Two electrons in an elliptic quantum dot in a magnetic field

Two electrons in a trap with frequencies 1 and 1.2, and a magnetic field of cyclotron frequency 0.5, have the relative Hamiltonian H = p² + ¼[1.0625x² + 1.5025y²] − 0.25L + λ/r on ℝ², in oscillator units, with λ = 4 and L the angular momentum. E₁ ≤ E₂ ≤ … are its singlet levels that are even under inversion.

Bounds, including ρ, are rounded outwards (lower ones down, upper ones up), and the starting bound on E₈ is lowered by a further 0.001. Gaps come from the printed numbers.

At λ = 0 the modes have frequencies ½[√(2.2² + 0.5²) ∓ √(0.2² + 0.5²)], so the levels 0.85879(i + ½) + 1.39731(j + ½), with i + j even, begin with 1.1281 at (0, 0), 2.8456 at (2, 0), 3.3842 at (1, 1), 3.9227 at (0, 2), 4.5632 at (4, 0), 5.1017 at (3, 1), 5.6403 at (2, 2) and 6.1788 at (1, 3). The tangent 4/r ≥ 6/2.06 − 2r²/2.06³ takes 0.91514 off each squared trap frequency, leaving modes 0.2353 and 0.8969. So E₁ ≥ 3.478 from 2.9126 + 0.5 × 0.2353 + 0.5 × 0.8969 and E₂ ≥ 3.949 from 2.9126 + 2.5 × 0.2353 + 0.5 × 0.8969.

Trial functions are rᵏ exp(ilθ) exp(−0.275r²), with θ the angle from the x axis and |l| ≤ k ≤ D, where the two lowest powers of l = 0 enter only as 1 + λr to keep ⟨H²⟩ finite. H sends rᵏ to (l² − k²)rᵏ⁻² + λrᵏ⁻¹ + (1.1k + 1.1 − 0.25l)rᵏ + (0.073125 − 0.11 cos²θ)rᵏ⁺², and between l = −2, 0 and 2, cos²θ has diagonal 1/2, 1/2, 1/2 and couplings 1/4 and 1/4.

Levels rise with λ, and if Eₙ₊₁ ≥ ρ, a state with mean η < ρ and variance σ² proves Eₙ ≥ η − σ²/(ρ − η). So start from E₈ ≥ 6.177, and raise λ while the Ritz value of E₇ (D = 28) stays under that.
λ | Ritz values just below η | η − σ²/(ρ − η) | from here on
0.7 | 3.98, 4.31, 4.82, 5.45 | 6.10202 − (5.75×10⁻²⁷)/(6.177 − 6.10202) | E₇ ≥ 6.102
2 | 3.83, 4.77, 5.09, 5.30 | 6.0482 − (1.1×10⁻²⁶)/(6.102 − 6.0482) | E₆ ≥ 6.048
3.5 | 3.89, 4.52, 5.48, 5.82 | 5.9498 − (8.1×10⁻²⁷)/(6.048 − 5.9498) | E₅ ≥ 5.949
3.8 | 4.05, 4.65, 5.61 | 5.9232 − (7.1×10⁻²⁶)/(5.949 − 5.9232) | E₄ ≥ 5.923

At λ = 4, take ρ = 5.923. On the lowest three Ritz vectors, each negative eigenvalue μ of H − ρ against (H − ρ)² gives one of Lehmann's lower bounds ρ + 1/μ, from E₃ down. E₁'s gap is relative to its Coulomb shift 3.03.
D | functions | E₃ | E₂ | E₁ | σ² for E₁ | gap | time
4 | 12 | [5.660, 5.700] | [4.7339, 4.7415] | [4.15790, 4.15836] | 0.00078 | 0.015% | 10 ms
6 | 24 | [5.69709, 5.69739] | [4.73873, 4.73885] | [4.1581723, 4.1581760] | 6.3×10⁻⁶ | 0.00012% | 20 ms
8 | 40 | [5.6973757, 5.6973779] | [4.7388152, 4.7388164] | [4.158174767, 4.158174793] | 4.4×10⁻⁸ | 8.6×10⁻⁷% | 20 ms
Neither 2.8456 nor 3.949 could have served as Temple's ρ for E₁. E₁'s trial state has weights 0.0094, 0.9167, 0.0728, 0.0010 in l = −2, 0, 2, 4, and under 0.0001 in each other l.